Raising a lower bound a few operators at a time: 6 electrons in 5 orbitals of 1-azabutadiene with its C2–C3–N–H9 dihedral at 50°

1-azabutadiene (C₃H₅N, SMILES C=CC=N, with its heavy atoms numbered from the left), turned about its C3–N bond so that the dihedral C2–C3–N–H9 is 50° (from 0°). Bond lengths in Å: C3–N 1.26; N–H9 1.02. We keep 6 electrons in 5 localized RHF/6-31G* orbitals, and freeze the other 24. Filled in the mean field: 1 = σ(N–H9), 2 = sp(N), 3 = π(C3–N). Empty: 4 = π*(C3–N), 5 = σ*(N–H9).

Let a_p and b_p remove an up and a down electron from orbital p, and E_pq = a_p†a_q + b_p†b_q. Then H = Σ h_pq E_pq + ½ Σ (pq|rs) (E_pq E_rs − δ_qr E_ps) is defined by these rounded integrals, with h_pq = h_qp and (pq|rs) = (qp|rs) = (rs|pq). Any others are set to zero. That can drop small repulsion integrals. With that and the rounding, this H is only a model of the active space. Energies are in millihartree.
h11 = −3415, h22 = −3161, h33 = −2760, h44 = −2238, h55 = −2364, h12 = −179, h13 = 7, h14 = 80, h15 = −483, h23 = 25, h24 = 4, h25 = −37, h34 = 544, h35 = −6, h45 = 14
(11|11) = 751, (11|22) = 516, (11|33) = 457, (11|44) = 414, (11|55) = 674, (22|22) = 731, (22|33) = 486, (22|44) = 449, (22|55) = 495, (33|33) = 506, (33|44) = 487, (33|55) = 426, (44|44) = 528, (44|55) = 388, (55|55) = 666
(12|12) = 33, (13|13) = 30, (14|14) = 24, (15|15) = 169, (23|23) = 34, (24|24) = 31, (25|25) = 31, (34|34) = 139, (35|35) = 17, (45|45) = 15
(11|12) = 22, (11|13) = −7, (11|14) = −35, (11|15) = 53, (11|23) = 6, (11|24) = −8, (11|25) = 35, (11|34) = −127, (11|35) = −17, (11|45) = −12, (22|12) = 35, (22|13) = −7, (22|14) = −16, (22|15) = 136, (22|24) = 6, (22|34) = −142, (22|35) = 11, (22|45) = −27, (33|13) = −7, (33|15) = 100, (33|25) = −8, (33|34) = −57, (33|35) = 6, (33|45) = −11, (44|15) = 91, (44|25) = −7, (44|34) = 7, (44|35) = 11, (44|45) = −10, (55|12) = 15, (55|14) = −33, (55|15) = 12, (55|25) = 30, (55|34) = −117, (55|35) = −14, (55|45) = −12
(12|15) = 14, (12|25) = 25, (12|34) = −18, (13|14) = −22, (13|15) = −17, (13|23) = 12, (13|24) = −14, (13|34) = 16, (13|35) = 16, (13|45) = −14, (14|23) = −13, (14|24) = 14, (14|34) = 8, (14|35) = −12, (14|45) = 15, (15|25) = −7, (15|34) = −51, (15|35) = 6, (15|45) = −16, (23|24) = −30, (23|34) = 7, (23|45) = −7, (24|25) = −7, (24|34) = −11, (24|35) = −6, (24|45) = 8, (25|34) = −9, (34|35) = 6, (34|45) = 10, (35|45) = −13

E₀ is the lowest energy of this finite-basis H for 6 electrons with total spin 0. ⟨H⟩ is linear in the moments γ_pq = ⟨E_pq⟩ and Γ(pq|rs) = ⟨E_pq E_rs⟩ − δ_qr γ_ps, the spin-free one- and two-electron reduced density matrices (RDMs). As H is real, we can take the state to be real, with γ_pq = γ_qp and Γ(pq|rs) = Γ(rs|pq) = Γ(qp|sr). Minimizing ⟨H⟩ over all values of the moments that meet a chosen set of necessary conditions is a semidefinite program, and gives a lower bound (the variational 2-RDM method, or bootstrap).

Our operators are the excitations E_pq, the triplet excitations M_pq = √6 b_p†a_q, the singlet pairs S_pq = b_q a_p + b_p a_q, the triplet pairs T_pq = √6 a_q a_p, the hole pairs S† and T†, and c_p = √2 a_p and c†. The square roots only clear fractions. Averaging a state over all directions of its spin leaves γ and Γ unchanged, so we always do so, for trial states too. Then γ and Γ determine the averages of our operators' products. Normal ordering gives
⟨E_pq†E_rs⟩ = δ_pr γ_qs + Γ(qp|rs)
⟨M_pq†M_rs⟩ = 3δ_pr γ_qs − Γ(qp|rs) − 2Γ(qs|rp)
⟨S_pq†S_rs⟩ = Γ(pr|qs) + Γ(ps|qr)
⟨T_pq†T_rs⟩ = Γ(pr|qs) − Γ(ps|qr)
For holes, add 2δ_pq w_rs + 2δ_rs w_pq − δ_ps w_rq − δ_rq w_ps to each Γ(pq|rs), where w = δ − γ.

The N-representability conditions that we impose are:
- Sum rules, two for the number of electrons and one for the total spin: Σ γ_pp = 6, Σ_r Γ(pq|rr) = 5γ_pq and Σ_r Γ(pr|rq) = −γ_pq.
- Box bounds: 0 ≤ γ_pp ≤ 2, 0 ≤ Γ(pp|qq) ≤ 4, and any other γ is within ±1 and Γ within ±2.
- ⟨A†A⟩ ≥ 0 for each single operator A above.
- The square O†O has ⟨O†O⟩ ≥ 0 for every real combination O of the operators in a chosen basis, so that their moment matrix ⟨A†B⟩ is positive semidefinite. It has a block for each type of operator, and the constant 1 counts as type E. Complete blocks give the P (S, T), Q (S†, T†) and G (E, M) conditions.

This H is small enough to diagonalize, so we do that first. To make a trial state, we take the main kets of the exact lowest state, and optimize and round their amplitudes. This trial state, which we don't normalize, gives an upper bound. In its kets, pq creates the singlet pair a_p†b_q† + a_q†b_p†, and pp creates a_p†b_p†.
ψ = 200|11 22 33⟩ − 35|11 22 44⟩ − 18|22 33 55⟩ + 7|11 24 33⟩ + 5|11 22 34⟩ − 4|11 22 45⟩ − 4|11 33 44⟩ − 4|11 33 55⟩ + 4|22 44 55⟩ − 3|12 33 55⟩ − 3|13 22 45⟩ − 3|14 22 33⟩ + 3|15 22 34⟩ − 2|11 22 55⟩ − 2|22 33 44⟩ − |11 23 45⟩ + |12 33 44⟩ + |14 22 55⟩ − |22 33 45⟩
Its energy is U ≈ −11089.485, and its correlation energy, counted from its first ket, is 47. The orbitals hold 1.98, 2.00, 1.94, 0.07 and 0.02 electrons, each rounded separately. By the gap we mean U minus the lower bound, and by a gain or loss a rise or fall of the lower bound. We also solve with complete blocks beforehand, and use that bound and E₀ to judge our progress and decide when to stop.

We start with the operators that come nearest to annihilating ψ, those whose ⟨A†A⟩ in ψ is under 0.7 times its average over all states with this number and spin:
Block E: all but the constant, E11, E22, E33, E41, E42, E43, E51, E52 and E53
Block M: all but M41, M42, M43, M51, M52 and M53
Block S: all but S11, S12, S13, S22, S23 and S33
Block S†: all but S44†, S45† and S55†
Block T: all but T12, T13 and T23
Block T†: all but T45†
Block c: c4, c5
Block c†: c1†, c2†, c3†
The bound is then −12464.

At each step we look for single operators or small groups that would rule out the current minimizer, and shortlist them, mainly by cheap estimates that use ψ. We try each candidate by solving again, and keep the one that raises the bound most per operator. Those that we show or work through are picked afterwards: the winner, and a sample that favours large gains and violations. Choices are made before rounding, and ties or very near ties are broken arbitrarily. Gains, losses and computed bounds follow from the rounded gaps, so a very small gain or loss shows as zero. Moments, matrix entries, weights and other diagnostics are each rounded from unrounded values, so they can disagree in the last digits, or show as zero when small. Numbers are computed in floating point unless they are called proved. Proved bounds are rounded outwards, and the windows between them come from the printed numbers, as do percentages. By the minimizer we mean the optimal moments, taken near their analytic centre if they aren't unique.

In tables, O combines the new operators, and perhaps some already in the basis, so that its square has a negative average at the minimizer.

Steps 1 to 4, showing only what we keep:
step | gap | add | O | ⟨O†O⟩ | in ψ | gain
1 | 1375 | E43 | E14 − E15 + E43 | −6.0 | 1.8 | 614
2 | 761 | S55† | S11† − S12† + S55† | −12 | 3.2 | 460
3 | 301 | S44† | S12† + S22† + S44† | −12 | 3.7 | 174
4 | 126.8 | S45† | S22† − 0.8 S45† | −5.1 | 1.2 | 105.2

The dual solution is a certificate: it writes ⟨H⟩ as the bound plus nonnegative terms, such as weighted squares. A term's slack is its value in ψ, so the slacks add up to the gap and show where the bound, or ψ, falls short. In a tight certificate, an operator's square can therefore have a large weight only if the operator nearly annihilates ψ. A certificate's split into squares isn't unique, so squares that we quote in different places can come from different splits. If a square averages to −v at the minimizer, forcing it up to zero should raise the bound by about kv²/2, where k is its stiffness. A new operator often gains more than that, since it allows other squares too. One extra solve gives the stiffness of every square: 1/k = gᵀ(∇²Φ)⁻¹g, where g is the gradient of that average with respect to the independent moments, and Φ = −μ Σ log det is the interior-point solver's barrier, summed over the blocks and scalar inequalities, at the central path's point with μ = gap/200.

Step 5. The gap is 21.60. We try 25 candidates, and show 10.
Slack in each block or other part of the certificate, leaving out any that rounds to zero: E 8.6, M 4.3, S 2.0, S† 6.2, T† 0.5.
Terms with most slack, taking at most one from each block: the square of E15 − 0.59 E34 − 0.26 E43 − 0.22 E14 + … with weight 151 has 7; the square of S11† + 0.24 S22† + 0.17 S55† + 0.1 S33† + … with weight 245 has 5; the square of M45 + 0.6 M33 + 0.52 M22 + 0.48 M55 + … with weight 49 has 3.2.
(a) The minimizer has Γ(15|34) = 0.30 (0.09 in ψ; coefficient −102 in ⟨H⟩, counting every term with this moment) and Γ(11|33) = 3.80 (3.83 in ψ). For A = T13† and B = T45†,
⟨A†A⟩ = 6 − 3γ11 − 3γ33 + Γ(11|33) − Γ(13|31) = 0.025
⟨A†B⟩ = Γ(14|35) − Γ(15|34) = −0.477, ⟨B†B⟩ = 6 − 3γ44 − 3γ55 + Γ(44|55) − Γ(45|54) = 5.66
So O = A + 0.1B has ⟨O†O⟩ = −0.014, against 0.044 in ψ.
Adding T45† would give the enlarged matrix the lowest eigenvalue −0.026, whose eigenvector's square has stiffness 200, which suggests a gain of 0.07. It gains 0.43.
(b) The minimizer has Γ(15|34) = 0.30 (0.09 in ψ; coefficient −102 in ⟨H⟩). For A = E15, B = E34, C = E43 and D = E51,
⟨A†A⟩ = γ55 + Γ(15|51) = 0.05
⟨A†B⟩ = Γ(15|43) = −0.050, ⟨B†B⟩ = γ44 + Γ(34|43) = 0.06
⟨A†C⟩ = Γ(15|34) = 0.30, ⟨B†C⟩ = Γ(34|34) = −0.33, ⟨C†C⟩ = γ33 + Γ(34|43) = 1.93
⟨A†D⟩ = Γ(15|15) = −0.30, ⟨B†D⟩ = Γ(15|34) = 0.30, ⟨C†D⟩ = Γ(15|43) = −0.05, ⟨D†D⟩ = γ11 + Γ(15|51) = 1.95
So O = A − B − 0.3C + 0.3D has ⟨O†O⟩ = −0.17, against 0.074 in ψ.
Adding E51 would give eigenvalue −0.079 and stiffness 690, so we expect 2.2. It gains 11.35.
(c) The minimizer has Γ(15|15) = −0.300 (−0.18 in ψ; coefficient 169 in ⟨H⟩), Γ(11|11) = 1.95 and Γ(55|55) = 0.015. For O = S55 + 0.2 S11,
⟨O†O⟩ = 2Γ(55|55) + 0.08Γ(11|11) + 0.8Γ(15|15) = 0.030 + 0.156 − 0.240 = −0.054, against 0.052 in ψ.
Adding S11 would give eigenvalue −0.065 and stiffness 1300, so we expect 2.7. It gains 3.28.
Gains from other candidates: the constant → 0.09; E41 → 0.75; E52 → 0.33; M43 → 1.10; M43 and M51 → 1.89; M53 → 0.23; T13 → 0.23.
We keep E51, which moves an electron from σ(N–H9) to σ*(N–H9). To see why E15 and E51 go together, note that E15|22 33 55⟩ = E51|11 22 33⟩. These kets have amplitudes −18 and 200 in ψ, so they cancel in E15 + 0.09 E51. Its square averages to 0.0045 in ψ, against 0.021 for E15 alone. The new certificate has E51 in the square of E15 − 0.3 E34 + 0.13 E51 − 0.13 E14 + …, with weight 304, and its cross terms with E51 supply 81 of the coefficient 169 of Γ(15|15) in ⟨H⟩.

Step 6. The gap is 10.25. We try 25 candidates.
Terms with most slack: the square of M45 + 0.37 M35 − 0.16 M21 − 0.13 M31 + … with weight 47 has 2.5; the square of S11† + 0.61 S22† + 0.35 S33† + 0.23 S13† + … with weight 108 has 1.7.
As a check, we then solve for each operator not yet in block E, with these gains: the constant → 0.37; E11 → 0.41; E22 → 0.38; E33 → 0.36; E41 → 0.05; E42 → 0.17; E52 → 0.54; E53 → 0.12.
And for each not yet in block M: M41 → 0.36; M42 → 0.29; M43 → 0.34; M51 → 0.26; M52 → 0.16; M53 → 0.04.
And for each not yet in block S: S11 → 1.97; S12 → 0.13; S13 → 0.05; S22 → 0.16; S23 → 0.17; S33 → 1.53.
And for each not yet in block T†: T45† → 0.24.
The best of these is also the best of our candidates. We keep S11, which takes a singlet pair from σ(N–H9). Note that S55|22 33 55⟩ = S11|11 22 33⟩. These kets have amplitudes −18 and 200 in ψ, so they cancel in S55 + 0.09 S11. Its square averages to 0.0041 in ψ, against 0.036 for S55 alone. The new certificate has S11 in the square of S55 − 0.53 S15 + 0.18 S25 + 0.1 S11 + …, with weight 89, and its cross terms with S11 supply 35 of the coefficient 169 of Γ(15|15) in ⟨H⟩.

Step 7. The gap is 8.28. We try 22 candidates, and show 10.
(a) The minimizer has Γ(34|44) = −0.025 (−0.008 in ψ; coefficient 14 in ⟨H⟩), Γ(34|34) = −0.355 (−0.337 in ψ; coefficient 139 in ⟨H⟩), Γ(33|33) = 1.92, Γ(33|34) = 0.068, Γ(33|44) = 0.023, Γ(34|43) = −0.002 and Γ(44|44) = 0.060. For O = S44 + 0.6 S34 + 0.2 S33,
⟨O†O⟩ = 2Γ(44|44) + 0.36[Γ(33|44) + Γ(34|43)] + 0.08Γ(33|33) + 2.4Γ(34|44) + 0.8Γ(34|34) + 0.48Γ(33|34) = 0.120 + 0.008 + 0.154 − 0.060 − 0.284 + 0.033 = −0.029, against 0.012 in ψ.
Adding S33 would give eigenvalue −0.033 and stiffness 1400, so we expect 0.76. It gains 1.14.
(b) The minimizer has Γ(34|44) = −0.025 (−0.008 in ψ; coefficient 14 in ⟨H⟩) and Γ(33|44) = 0.023 (0.012 in ψ). For A = M34, B = M44 and C = M43,
⟨A†A⟩ = 3γ44 − 2Γ(33|44) − Γ(34|43) = 0.197
⟨A†B⟩ = −3Γ(34|44) = 0.074, ⟨B†B⟩ = 3γ44 − 3Γ(44|44) = 0.060
⟨A†C⟩ = −3Γ(34|34) = 1.065, ⟨B†C⟩ = 3γ34 − 3Γ(34|44) = 0.24, ⟨C†C⟩ = 3γ33 − 2Γ(33|44) − Γ(34|43) = 5.74
So O = A − 0.5B − 0.17C has ⟨O†O⟩ = −0.017, against 0.0095 in ψ.
Adding M43 would give eigenvalue −0.025 and stiffness 1400, so we expect 0.44. It gains 0.72.
Gains from other candidates: E11 and E33 → 1.98; E41 → 0.07; E52 → 0.58; M43 and M51 → 1.09; S13 → 0.04; S22 → 0.61; S23 → 0.08; T45† → 0.12.
We keep S33, which takes a singlet pair from π(C3–N). Note that S44|11 22 44⟩ = S33|11 22 33⟩. These kets have amplitudes −35 and 200 in ψ, so they cancel in S44 + 0.17 S33. Its square averages to 0.0028 in ψ, against 0.12 for S44 alone. The new certificate has S33 in the square of S44 + 0.7 S34 + 0.22 S55 + 0.16 S33 + …, with weight 47, and its cross terms with S33 supply 30 of the coefficient 139 of Γ(34|34) in ⟨H⟩.

Step 8. The gap is 7.14. We try 22 candidates, and show 6.
The minimizer has Γ(25|52) = −0.025 (−0.020 in ψ; coefficient 31 in ⟨H⟩) and γ45 = 0.0102 (0.0080 in ψ; coefficient 28 in ⟨H⟩). For A = E25, B = E24, C = E35 and D = E22,
⟨A†A⟩ = γ55 + Γ(25|52) = 0.0025
⟨A†B⟩ = γ45 + Γ(24|52) = 0.0039, ⟨B†B⟩ = γ44 + Γ(24|42) = 0.0154
⟨A†C⟩ = Γ(25|53) = −0.0015, ⟨B†C⟩ = Γ(24|53) = 0.0020, ⟨C†C⟩ = γ55 + Γ(35|53) = 0.014
⟨A†D⟩ = γ25 + Γ(22|25) = −0.023, ⟨B†D⟩ = γ24 + Γ(22|24) = 0.182, ⟨C†D⟩ = Γ(22|35) = −0.016, ⟨D†D⟩ = γ22 + Γ(22|22) = 3.97
So O = A − 0.7B + 0.2C + 0.04D has ⟨O†O⟩ = −0.0020, against 0.0030 in ψ.
Adding E22 would give eigenvalue −0.0077 and stiffness 8500, so we expect 0.25. It gains 0.54.
Other candidates:
add | lowest eigenvector of the enlarged matrix | eigenvalue −v | eigenvector's square in ψ | k | kv²/2 | gain
E11 | 0.6 E15 − 0.6 E34 − 0.4 E24 + 0.06 E11 + … | −0.0079 | 0.0051 | 8600 | 0.27 | 0.57
E52 | 0.8 E25 − 0.4 E15 + 0.2 E13 + 0.06 E52 + … | −0.0070 | 0.0042 | 16000 | 0.39 | 0.68
M43 | 0.8 M34 − 0.3 M15 + 0.2 M11 − 0.2 M43 + … | −0.019 | 0.014 | 1600 | 0.29 | 0.48
M43, M51 | 0.7 M34 − 0.7 M15 − 0.2 M43 + 0.1 M55 + … | −0.061 | 0.010 | 380 | 0.71 | 0.97
S22 | 0.8 S55 + 0.5 S44 + 0.1 S25 + 0.06 S22 + … | −0.014 | 0.0077 | 4700 | 0.46 | 0.81
We keep S22, which takes a singlet pair from sp(N).

Step 9. The gap is 6.33. We try 19 candidates, and show 9.
The minimizer has Γ(22|55) = 0.049 (0.041 in ψ) and Γ(23|35) = 0.005 (0.000 in ψ; coefficient 0 in ⟨H⟩). For A = M25, B = M55, C = M33 and D = M52,
⟨A†A⟩ = 3γ55 − 2Γ(22|55) − Γ(25|52) = 0.00837
⟨A†B⟩ = −3Γ(25|55) = 0.00322, ⟨B†B⟩ = 3γ55 − 3Γ(55|55) = 0.0103
⟨A†C⟩ = −2Γ(23|35) − Γ(25|33) = −0.00235, ⟨B†C⟩ = −Γ(33|55) − 2Γ(35|53) = 0.0054, ⟨C†C⟩ = 3γ33 − 3Γ(33|33) = 0.0121
⟨A†D⟩ = −3Γ(25|25) = 0.196, ⟨B†D⟩ = 3γ25 − 3Γ(25|55) = −0.005, ⟨C†D⟩ = −2Γ(23|35) − Γ(25|33) = −0.002, ⟨D†D⟩ = 3γ22 − 2Γ(22|55) − Γ(25|52) = 5.90
So O = A − 0.5B + 0.4C − 0.03D has ⟨O†O⟩ = −0.00093, against 0.0062 in ψ.
Adding M52 would give eigenvalue −0.0044 and stiffness 3100, so we expect 0.03. It gains 0.08.
Other candidates:
add | eigenvector | −v | in ψ | k | kv²/2 | gain
1 | 0.6 E15 − 0.6 E34 − 0.4 E24 + 0.1 + … | −0.0063 | 0.0044 | 9200 | 0.18 | 0.41
E52 | 0.7 E25 − 0.6 E15 + 0.2 E13 + 0.05 E52 + … | −0.0040 | 0.0025 | 25000 | 0.20 | 0.45
M41 | 0.6 M11 − 0.5 M44 − 0.4 M21 − 0.06 M41 + … | −0.0091 | 0.010 | 2700 | 0.11 | 0.19
M43 | 0.8 M34 − 0.4 M15 + 0.2 M11 − 0.2 M43 + … | −0.020 | 0.016 | 1700 | 0.34 | 0.56
M43, M51 | 0.7 M34 − 0.7 M15 − 0.2 M43 + 0.1 M25 + … | −0.065 | 0.011 | 380 | 0.80 | 1.07
S12 | 0.8 S55 − 0.4 S44 − 0.3 S15 − 0.06 S12 + … | −0.0051 | 0.0034 | 15000 | 0.20 | 0.39
S13 | 0.7 S45 − 0.5 S35 − 0.4 S44 − 0.08 S13 + … | −0.0054 | 0.011 | 5800 | 0.08 | 0.12
T45† | 0.8 T15† − 0.4 T24† − 0.3 T12† − 0.04 T45† + … | −0.0055 | 0.0037 | 3900 | 0.06 | 0.16
We keep M43, which moves an electron from π(C3–N) to π*(C3–N) and flips its spin. Note that M34|11 22 44⟩ = −M43|11 22 33⟩. These kets have amplitudes −35 and 200 in ψ, so they cancel in M34 − 0.17 M43. Its square averages to 0.0046 in ψ, against 0.18 for M34 alone.

Step 10. The gap is 5.77. We try 18 candidates, and show 8.
Terms with most slack: the square of E15 − 0.38 E45 − 0.24 E34 + 0.18 E35 + … with weight 177 has 0.7; the square of S13† + 0.82 S22† − 0.48 S25† + 0.39 S12† + … with weight 52 has 0.7.
(a) The minimizer has Γ(14|35) = 0.05 (0.00 in ψ; coefficient −24 in ⟨H⟩) and Γ(15|43) = −0.033 (−0.023 in ψ; coefficient −102 in ⟨H⟩). For A = M15, B = M34, C = M43 and D = M51,
⟨A†A⟩ = 3γ55 − 2Γ(11|55) − Γ(15|51) = 0.069
⟨A†B⟩ = −2Γ(13|45) − Γ(15|43) = −0.029, ⟨B†B⟩ = 3γ44 − 2Γ(33|44) − Γ(34|43) = 0.193
⟨A†C⟩ = −2Γ(14|35) − Γ(15|34) = −0.23, ⟨B†C⟩ = −3Γ(34|34) = 1.03, ⟨C†C⟩ = 3γ33 − 2Γ(33|44) − Γ(34|43) = 5.76
⟨A†D⟩ = −3Γ(15|15) = 0.59, ⟨B†D⟩ = −2Γ(14|35) − Γ(15|34) = −0.23, ⟨C†D⟩ = −2Γ(13|45) − Γ(15|43) = −0.03, ⟨D†D⟩ = 3γ11 − 2Γ(11|55) − Γ(15|51) = 5.91
So O = A − B + 0.2C − 0.1D has ⟨O†O⟩ = −0.057, against 0.0048 in ψ.
Adding M51 would give eigenvalue −0.037 and stiffness 770, so we expect 0.53. It gains 0.51.
(b) The minimizer has γ55 = 0.028 (0.022 in ψ). For A = T15†, B = T12† and C = T45†,
⟨A†A⟩ = 6 − 3γ11 − 3γ55 + Γ(11|55) − Γ(15|51) = 0.0011
⟨A†B⟩ = −3γ25 + Γ(11|25) − Γ(12|51) = −0.0010, ⟨B†B⟩ = 6 − 3γ11 − 3γ22 + Γ(11|22) − Γ(12|21) = 0.004
⟨A†C⟩ = −3γ14 + Γ(14|55) − Γ(15|54) = 0.136, ⟨B†C⟩ = Γ(14|25) − Γ(15|24) = −0.13, ⟨C†C⟩ = 6 − 3γ44 − 3γ55 + Γ(44|55) − Γ(45|54) = 5.72
So O = A − 0.5B − 0.03C has ⟨O†O⟩ = −0.0038, against 0.0034 in ψ.
Adding T45† would give eigenvalue −0.0050 and stiffness 3400, so we expect 0.04. It gains 0.13.
Gains from other candidates: E11 → 0.33; E33 → 0.28; E42 → 0.18; E52 → 0.45; M41 → 0.12; M52 → 0.05.
We keep M51, which moves an electron from σ(N–H9) to σ*(N–H9) and flips its spin. Note that M15|22 33 55⟩ = −M51|11 22 33⟩. These kets have amplitudes −18 and 200 in ψ, so they cancel in M15 − 0.09 M51. Its square averages to 0.0032 in ψ, against 0.052 for M15 alone.

Step 11. The gap is 5.26. We try 16 candidates, and show 7.
(a) The minimizer has Γ(15|25) = 0.057 (0.029 in ψ; coefficient −14 in ⟨H⟩) and Γ(25|52) = −0.024 (−0.020 in ψ; coefficient 31 in ⟨H⟩). For A = E25, B = E15, C = E51 and D = E52,
⟨A†A⟩ = γ55 + Γ(25|52) = 0.0029
⟨A†B⟩ = Γ(15|52) = −0.0042, ⟨B†B⟩ = γ55 + Γ(15|51) = 0.027
⟨A†C⟩ = Γ(15|25) = 0.057, ⟨B†C⟩ = Γ(15|15) = −0.192, ⟨C†C⟩ = γ11 + Γ(15|51) = 1.97
⟨A†D⟩ = Γ(25|25) = −0.065, ⟨B†D⟩ = Γ(15|25) = 0.057, ⟨C†D⟩ = γ12 + Γ(15|52) = 0.00, ⟨D†D⟩ = γ22 + Γ(25|52) = 1.96
So O = A − 0.4B − 0.07C + 0.04D has ⟨O†O⟩ = −0.0024, against 0.0016 in ψ.
Adding E52 would give eigenvalue −0.0042 and stiffness 30000, so we expect 0.26. It gains 0.50.
(b) The minimizer has γ55 = 0.027 (0.022 in ψ). For A = T15† and B = T45†,
⟨A†A⟩ = 6 − 3γ11 − 3γ55 + Γ(11|55) − Γ(15|51) = 0.0014
⟨A†B⟩ = −3γ14 + Γ(14|55) − Γ(15|54) = 0.129, ⟨B†B⟩ = 6 − 3γ44 − 3γ55 + Γ(44|55) − Γ(45|54) = 5.71
So O = A − 0.02B has ⟨O†O⟩ = −0.0015, against 0.0023 in ψ.
Adding T45† would give eigenvalue −0.0036 and stiffness 5800, so we expect 0.04. It gains 0.10.
Gains from other candidates: E22 → 0.39; E33 → 0.33; M41 → 0.10; M52 → 0.34; S12 → 0.43.
We keep E52, which moves an electron from sp(N) to σ*(N–H9).

Step 12. The gap is 4.76. We try 16 candidates, and show 8.
Slack by part: E 1.32, M 0.76, S 0.54, S† 1.44, T† 0.70.
(a) The minimizer has γ55 = 0.027 (0.022 in ψ). For A = T15† and B = T45†,
⟨A†A⟩ = 6 − 3γ11 − 3γ55 + Γ(11|55) − Γ(15|51) = 0.0010
⟨A†B⟩ = −3γ14 + Γ(14|55) − Γ(15|54) = 0.131, ⟨B†B⟩ = 6 − 3γ44 − 3γ55 + Γ(44|55) − Γ(45|54) = 5.71
So O = A − 0.02B has ⟨O†O⟩ = −0.0020, against 0.0023 in ψ.
Adding T45† would give eigenvalue −0.0038 and stiffness 6100, so we expect 0.04. It gains 0.10.
(b) The minimizer has Γ(15|22) = −0.08 (0.00 in ψ; coefficient 272 in ⟨H⟩) and Γ(15|34) = 0.121 (0.088 in ψ; coefficient −102 in ⟨H⟩). For A = E15, B = E51, C = E43 and D = E22,
⟨A†A⟩ = γ55 + Γ(15|51) = 0.0268
⟨A†B⟩ = Γ(15|15) = −0.1915, ⟨B†B⟩ = γ11 + Γ(15|51) = 1.98
⟨A†C⟩ = Γ(15|34) = 0.1205, ⟨B†C⟩ = Γ(15|43) = −0.032, ⟨C†C⟩ = γ33 + Γ(34|43) = 1.92
⟨A†D⟩ = Γ(15|22) = −0.085, ⟨B†D⟩ = Γ(15|22) = −0.08, ⟨C†D⟩ = Γ(22|34) = 0.11, ⟨D†D⟩ = γ22 + Γ(22|22) = 3.97
So O = A + 0.1B − 0.06C + 0.03D has ⟨O†O⟩ = −0.0013, against 0.0051 in ψ.
Adding E22 would give eigenvalue −0.0094 and stiffness 6800, so we expect 0.30. It gains 0.43.
Gains from other candidates: the constant → 0.41; E11 → 0.42; E33 → 0.37; M41 and M52 → 0.20; M52 → 0.16; S13 → 0.03.
We keep E22, which counts the electrons in sp(N).

Step 13. The gap is 4.33. We try 16 candidates, and show 6.
add | eigenvector | −v | in ψ | k | kv²/2 | gain
E11, E33 | 0.5 E34 − 0.5 E11 − 0.4 E55 + 0.3 E44 + … | −0.0052 | 0.0019 | 25000 | 0.34 | 0.80
E11, E33, E41 | 0.5 E55 + 0.4 E11 − 0.4 E34 − 0.4 E44 + … | −0.0070 | 0.0023 | 22000 | 0.54 | 1.06
M41 | 0.5 M11 − 0.5 M21 − 0.4 M44 − 0.07 M41 + … | −0.011 | 0.0085 | 2300 | 0.14 | 0.21
S12 | 0.8 S55 − 0.4 S44 − 0.4 S15 − 0.05 S12 + … | −0.0035 | 0.0027 | 26000 | 0.16 | 0.25
S23 | 0.7 S34 + 0.6 S44 − 0.4 S55 − 0.03 S23 + … | −0.0015 | 0.0037 | 32000 | 0.04 | 0.06
T45† | 0.9 T15† − 0.4 T25† + 0.1 T12† − 0.05 T45† + … | −0.0082 | 0.0035 | 5900 | 0.20 | 0.31
We keep E11 and E33. The sum E11 + E55 counts the electrons in σ(N–H9) and σ*(N–H9) together, and that number fluctuates much less than its parts: its variance is 0.0041 in ψ, against 0.036 for E11 alone. The new certificate has E11 in the square of E55 + E11 − 0.91 E15 − 0.67 E44 + …, with weight 50.

Step 14. The gap is 3.53. We try 11 candidates.
Terms with most slack: the square of E55 + E13 + 0.95 E11 + 0.79 E45 + … with weight 32 has 0.7; the square of S22† + 0.7 S12† − 0.39 S25† + 0.35 S24† + … with weight 75 has 0.34; the square of M33 + 0.66 M22 + 0.54 M44 − 0.48 M34 + … with weight 41 has 0.30.
As a check, we then solve for each operator not yet in block E, with these gains: the constant → 0.00; E41 → 0.26; E42 → 0.09; E53 → 0.17.
And for each not yet in block M: M41 → 0.29; M42 → 0.04; M52 → 0.21; M53 → 0.16.
And for each not yet in block S: S12 → 0.12; S13 → 0.01; S23 → 0.02.
And for each not yet in block T†: T45† → 0.36.
The best of these is also the best of our candidates. We keep T45†, which puts a triplet pair into π*(C3–N) and σ*(N–H9).

Step 15. The gap is 3.17. We try 10 candidates, and show 7.
Slack by part: E 1.39, M 0.71, S 0.16, S† 0.54, T† 0.37.
add | eigenvector | −v | in ψ | k | kv²/2 | gain
E41 | 0.7 E21 + 0.4 E34 − 0.3 E45 + 0.04 E41 + … | −0.0016 | 0.0031 | 35000 | 0.04 | 0.08
E42 | 0.5 E24 − 0.5 E15 − 0.4 E25 + 0.03 E42 + … | −0.0014 | 0.0018 | 57000 | 0.06 | 0.10
M42 | 0.5 M25 − 0.4 M44 − 0.3 M15 + 0.03 M42 + … | −0.0012 | 0.0053 | 7400 | 0.01 | 0.02
M52 | 0.6 M15 − 0.6 M25 + 0.3 M24 + 0.03 M52 + … | −0.0047 | 0.0016 | 12000 | 0.13 | 0.18
M53 | 0.8 M34 − 0.3 M24 − 0.2 M21 − 0.03 M53 + … | −0.0029 | 0.0018 | 22000 | 0.09 | 0.16
S12 | 0.8 S55 − 0.5 S44 − 0.2 S34 − 0.04 S12 + … | −0.0028 | 0.0014 | 24000 | 0.09 | 0.10
S23 | 0.9 S55 − 0.4 S34 − 0.2 S44 + 0.022 S23 + … | −0.00062 | 0.0029 | 32000 | 0.01 | 0.01
We keep M52, which moves an electron from sp(N) to σ*(N–H9) and flips its spin.

Step 16. The gap is 2.992. We try 10 candidates, and show 7.
add | eigenvector | −v | in ψ | k | kv²/2 | gain
E53 | 0.9 E34 + 0.2 E13 + 0.2 E35 + 0.03 E53 + … | −0.0012 | 0.0013 | 130000 | 0.094 | 0.145
M41 | 0.8 M21 − 0.3 M24 + 0.3 M12 + 0.04 M41 + … | −0.0020 | 0.0045 | 6000 | 0.012 | 0.038
M41, M42, M53 | 0.6 M34 − 0.5 M24 + 0.4 M25 − 0.3 M14 + … | −0.0040 | 0.0030 | 7800 | 0.062 | 0.182
M53 | 0.7 M34 − 0.3 M24 − 0.3 M21 − 0.03 M53 + … | −0.0026 | 0.0022 | 11000 | 0.037 | 0.102
S12 | 0.8 S55 − 0.5 S44 − 0.3 S34 − 0.03 S12 + … | −0.0017 | 0.0014 | 31000 | 0.045 | 0.051
S13 | 0.6 S55 − 0.5 S44 − 0.5 S45 + 0.03 S13 + … | −0.00053 | 0.0024 | 11000 | 0.002 | 0.005
S23 | 0.9 S55 − 0.4 S34 − 0.2 S45 + 0.03 S23 + … | −0.0012 | 0.0031 | 20000 | 0.014 | 0.025
We keep E53, which moves an electron from π(C3–N) to σ*(N–H9).

With 17 operators added, the bound is −11092.332 and the gap is 2.847. We stop here, because little is left to gain in this way.

To judge what completing one block would gain, we can add up kv²/2 over the negative eigenvectors that it would have at the last minimizer:
block | lowest eigenvalue | Σ kv²/2 | gain
E | −0.0019 | 0.13 | 0.241
M | −0.0045 | 0.10 | 0.188
S | −0.0028 | 0.080 | 0.076
T | 0.0023 | 0 | 0.000
Completing every block, which gives all of P, Q and G, would leave a gap of 2.390. Adding the T1 and T2 conditions as well, ⟨O†O + OO†⟩ ≥ 0 for every cubic O, would leave 0.389.

To see which of the first 15 choices still matter, we take each out of the final basis in turn:
operators | gain when added | loss if removed now
E43 | 614 | 21.67
S55† | 460 | 1.41
S44† | 174 | 58.9
S45† | 105.2 | 0.71
E51 | 11.35 | 11.16
S11 | 1.97 | 0.47
S33 | 1.14 | 0.55
S22 | 0.81 | 0.20
M43 | 0.56 | 0.73
M51 | 0.51 | 0.88
E52 | 0.50 | 0.38
E22 | 0.43 | 0.26
E11, E33 | 0.80 | 0.93
T45† | 0.36 | 0.30
M52 | 0.18 | 0.16

A cheaper search takes the candidate with the highest score per operator at each step, without trying the others. Let −v be the lowest eigenvalue that the candidate's block would have at the minimizer, and s the average in ψ of that eigenvector's square. To offset the factors √6, we divide the violations in blocks M, T and T† by 3 before comparing them. From the same start, each score picks up to 14 operators, and stops sooner if it finds no candidate that fits. These are its picks, and the gap after each:
By the violation v: S44† → 849; S55† → 372; S45† → 177.2; E43 → 21.60; E51 → 10.25; S11 → 8.28; S33 → 7.14; S22 → 6.33; M43 and M51 → 5.26; E22 → 4.87; S12 → 4.35; S13 → 4.27; E52 → 4.01.
By the relative violation v/(v + s): S45† → 1129; S44† → 637; S55† → 177.2; S33 → 175.9; S11 → 174.0; E43 → 16.57; E51 → 7.14; S22 → 6.33; E52 → 5.88; E11 → 5.43; T45† → 5.01; E33 → 4.64; E22 → 4.35; M51 → 3.83.
By their product v²/(v + s): S44† → 849; S55† → 372; S45† → 177.2; E43 → 21.60; E51 → 10.25; S33 → 8.72; S11 → 7.14; S22 → 6.33; M43 and M51 → 5.26; E22 → 4.87; S12 → 4.35; E52 → 4.08; T45† → 3.83.
The search above left 3.53 after 14 operators.

The sum-of-squares certificate for the conditions that we chose, rounded to rational numbers and verified in exact arithmetic, proves E₀ ≥ −11092.333. These are some of its main squares:
weight | operator | slack
443 | E15 − 0.13 E34 + 0.1 E51 + 0.08 E35 + … | 0.25
166 | E34 + 0.28 E44 − 0.28 E55 − 0.26 E11 + … | 0.27
84 | S22† + 0.55 S12† + 0.28 S24† + 0.27 S11† + … | 0.22
82 | M15 − 0.21 M22 + 0.16 M35 − 0.15 M44 + … | 0.11
45 | E55 + 0.98 E11 + 0.67 E13 − 0.64 E44 + … | 0.49
36 | M34 − 0.59 M44 − 0.38 M22 − 0.27 M55 + … | 0.14
Since E15 puts an electron into the nearly full σ(N–H9), it nearly annihilates ψ, and its square averages to only 0.021 there.

With the trial state, we have proved −11092.333 ≤ E₀ ≤ −11089.485, a window of 2.848, or 6.1% of ψ's correlation energy. Our earlier diagonalization gave E₀ ≈ −11089.861, so the lower bound is off by 2.472 and the upper by 0.376.